Proving the ground-state spin of a seven-site cluster with 11 bonds as a site energy varies

The seven sites have one orbital each, and the 11 bonds are 1–2–3–4–5–6, 1–4, 1–5, 2–4, 2–5, 3–5 and 5–7. The Hamiltonian is H = −t Σ hᵢⱼ + Σ εᵢnᵢ + U Σ nᵢ↑nᵢ↓, where hᵢⱼ = Σσ (c†ᵢσ cⱼσ + h.c.) hops along a bond. Here t = 1 and U = 12, so energies are in units of t. The site energy εᵢ is 2 on sites 6 and 7, and 0 elsewhere.

Let H(λ) be this Hamiltonian with the energy of sites 2 and 4 raised by λ. E(S) is the finite model's lowest energy with four electrons and total spin S. Which spin is lowest at each point of 0 ≤ λ ≤ 2?

Lower bounds are rounded down, intervals where the spin is proved are rounded inwards, and those that contain a crossing outwards. Percentages come from the printed intervals.

Values on a grid prove nothing in between, but each E is a minimum of functions linear in λ, and so is concave. It therefore lies above the chord through any two lower bounds, between their points, and below the straight line ⟨H(λ)⟩ of any one trial state, whose slope is that state's occupation of the shifted sites. The lower bounds below come from verified Cholesky factorizations (the numbers of multiplets are 196 for S = 0 and 210 for S = 1; 0.2 s in all), and the lines from the lowest state at each point, rounded upwards.

λ | E(0) ≥ | line above E(0) | E(1) ≥ | line above E(1) | other spins ≥
0 | −4.6684 | −4.6683 + 1.2287λ | −4.6023 | −4.6022 + 1.1968λ | −2.4976
1 | −3.5065 | −4.6013 + 1.095λ | −3.4995 | −4.5103 + 1.011λ | −0.9393
1.08 | −3.4193 | −4.5899 + 1.084λ | −3.4192 | −4.4951 + 0.9964λ | −0.9017
1.2 | −3.2902 | −4.571 + 1.0674λ | −3.3009 | −4.4701 + 0.9744λ | −0.8471
2 | −2.4827 | −4.3798 + 0.9487λ | −2.5813 | −4.2275 + 0.8232λ | −0.5341

The lines above E(0) from λ = 0 and 1 meet at λ ≈ 0.5011, at a height of −4.0526. The nearest rival chord, under E(1), is at −4.0497 there and clears both ends too, so S = 0 on that whole interval. Between λ = 1.2 and 1.08, the chord under E(0) minus the line −4.4701 + 0.9744λ above E(1) goes from 0.01062 to −0.001552, which gives S = 1 from 1.2 down to 1.096. The points were chosen one at a time, each near the middle of a long stretch that was still open. Using every interval's chords and the lines from its two ends, they decide this much:

point added | proved | share of the range left open
0 and 2 | S = 0 on (0, 0.3); S = 1 on (1.64, 2) | 67%
1 | S = 0 on (0, 1.03); S = 1 on (1.51, 2) | 24%
1.2 | S = 0 on (0, 1.066); S = 1 on (1.101, 2) | 1.8%
1.08 | S = 0 on (0, 1.079); S = 1 on (1.084, 2) | 0.25%

The singlet and the triplet cross somewhere in 1.079 ≤ λ ≤ 1.084. At λ = 1.08 their lines' slopes are 1.084 and 0.9964, so raising λ favours the triplet.